Lower bounds from smaller clusters, for charges (+2, +2, −1, −1, −1) of masses (2, 2, 1, 1, 1) in a plane

Five point charges move in a continuous plane, with H = Σ pᵢ²/2mᵢ + Σᵢ<ⱼ qᵢqⱼ/rᵢⱼ and ħ = 1. Particles 1 to 5 have charges +2, +2, −1, −1, −1 and masses 2, 2, 1, 1, 1. E is the bottom of the spectrum, at zero total momentum. No exclusion principle is imposed, as if identical particles were bosons or all had different internal states. Labels such as 13 name groups of particles. Bound E by splitting H.

Bounds are rounded outwards (lower ones down, upper ones up). Gaps, and percentages of them, come from the printed numbers.

If H is split into pieces, E is at least the sum of their ground energies. An attraction −g/r with kinetic energy νk²/2, where the momentum k is conjugate to the separation, has the ground energy −2g²/ν. An isolated pair has ν = 1/mᵢ + 1/mⱼ:
attracting pairs | g | ν | energy alone
13, 14, 15, 23, 24, 25 | 2 | 1.5 | −16/3

Drop the repulsions (12, 34, 35, 45) and divide each particle's kinetic energy equally among its attractions. Rounded down, the pairs get ν₁₃ = ν₁₄ = ν₁₅ = ν₂₃ = ν₂₄ = ν₂₅ = 2/3, so E ≥ −2[6 × 4/(2/3)] = −72.000. Tuning the shares was found to gain under 1%.

At zero total momentum p₁ can be eliminated, and any combination Σcₙpₙ with cⱼ − cᵢ = 1 (and c₁ = 0) is conjugate to the separation of i and j. A semidefinite program picks
k₁₃ = 0.413p₂ + p₃ + 0.284p₄ + 0.284p₅, ν₁₃ = 0.973
k₁₄ = 0.413p₂ + 0.284p₃ + p₄ + 0.284p₅, ν₁₄ = 0.973
k₁₅ = 0.413p₂ + 0.284p₃ + 0.284p₄ + p₅, ν₁₅ = 0.973
k₂₃ = −0.413p₂ + 0.587p₃ − 0.13p₄ − 0.13p₅, ν₂₃ = 0.973
k₂₄ = −0.413p₂ − 0.13p₃ + 0.587p₄ − 0.13p₅, ν₂₄ = 0.973
k₂₅ = −0.413p₂ − 0.13p₃ − 0.13p₄ + 0.587p₅, ν₂₅ = 0.973
To three decimals, Σνk² is 0.996p₂² + 1.498p₃² + 1.498p₄² + 1.498p₅² + 0.997p₂·p₃ + 0.997p₂·p₄ + 0.997p₂·p₅ + 0.998p₃·p₄ + 0.998p₃·p₅ + 0.998p₄·p₅, and twice the kinetic energy is p₂² + 1.5p₃² + 1.5p₄² + 1.5p₅² + p₂·p₃ + p₂·p₄ + p₂·p₅ + p₃·p₄ + p₃·p₅ + p₄·p₅. Unrounded, the latter minus the former is positive semidefinite. So E ≥ −2[6 × 4/0.973] ≥ −49.332.

A triple can also keep part of a repulsion. Each takes a positive part of the kinetic form, which fixes its three ν (rounded here, with their shares of the isolated values; the rest of each is spent in triples that lack that pair). Its energy is at least inf (hφ)/φ for its Hamiltonian h and any φ > 0 (Barta). Here log φ is a polynomial of 255 terms in compactified distances, and Bernstein expansions verify the infimum. With optimized shares:
134 (and likewise 135, 145, 234, 235, 245): potential −0.38/r₁₃ − 0.38/r₁₄ + 0.5/r₃₄, with ν₁₃ = 0.2304 (15%), ν₁₄ = 0.2304 (15%), ν₃₄ = 0.0466 (2.3%). Its pair 13 alone would have −1.253, and the triple is above −1.2913.
123 (and likewise 124, 125): potential −1.24/r₁₃ − 1.24/r₂₃ + (4/3)/r₁₂, with ν₁₃ = 0.8854 (59%), ν₂₃ = 0.8854 (59%), ν₁₂ = 0.0757 (7.6%). Its pair 13 alone would have −3.473, and the triple is above −4.2138.
So E ≥ −6 × 1.2913 − 3 × 4.2138 ≥ −20.390.

From above, 300 correlated Gaussians give E ≤ −15.511, in ball arithmetic. Relative to that energy:
pieces | E ≥ | gap | seconds
pairs, equal shares | −72.000 | 364% | –
pairs, mixed momenta | −49.332 | 218% | 0.02
triples | −20.390 | 31% | 86
Thus −20.390 ≤ E ≤ −15.511, from the row for triples. Triples close 86% of the gap that pairs leave.

The rest is uncertified. The triples' own trial energies add up to −20.203, so up to about 3.8% of their gap comes from bounding them, and the rest from the splitting. With the repulsions dropped, the best triples would give about −46.6. In the Gaussian state the repulsion is 8.24 (12) and 7.62 (34, 35, 45), or 47% of the pairs' gap of 33.821. Each triple's mean in that state exceeds its bound. The last column is the loss, relative to |E|, of the best splitting without that triple and its copies.
triple | mean | excess, over all copies | loss without it
134 (×6) | −0.7018 | 3.5370 | 43%
123 (×3) | −3.7669 | 1.3407 | 88%

The relaxations' optimal ⟨1/r⟩, beside the Gaussian state's:
pairs | coupling | pairs' optimum | triples' optimum | Gaussians
12 | +4 | dropped | 2.0 | 2.06
13, 14, 15, 23, 24, 25 | −2 | 8.22 | 4.4 | 3.91
34, 35, 45 | +1 | dropped | 1.6 | 2.54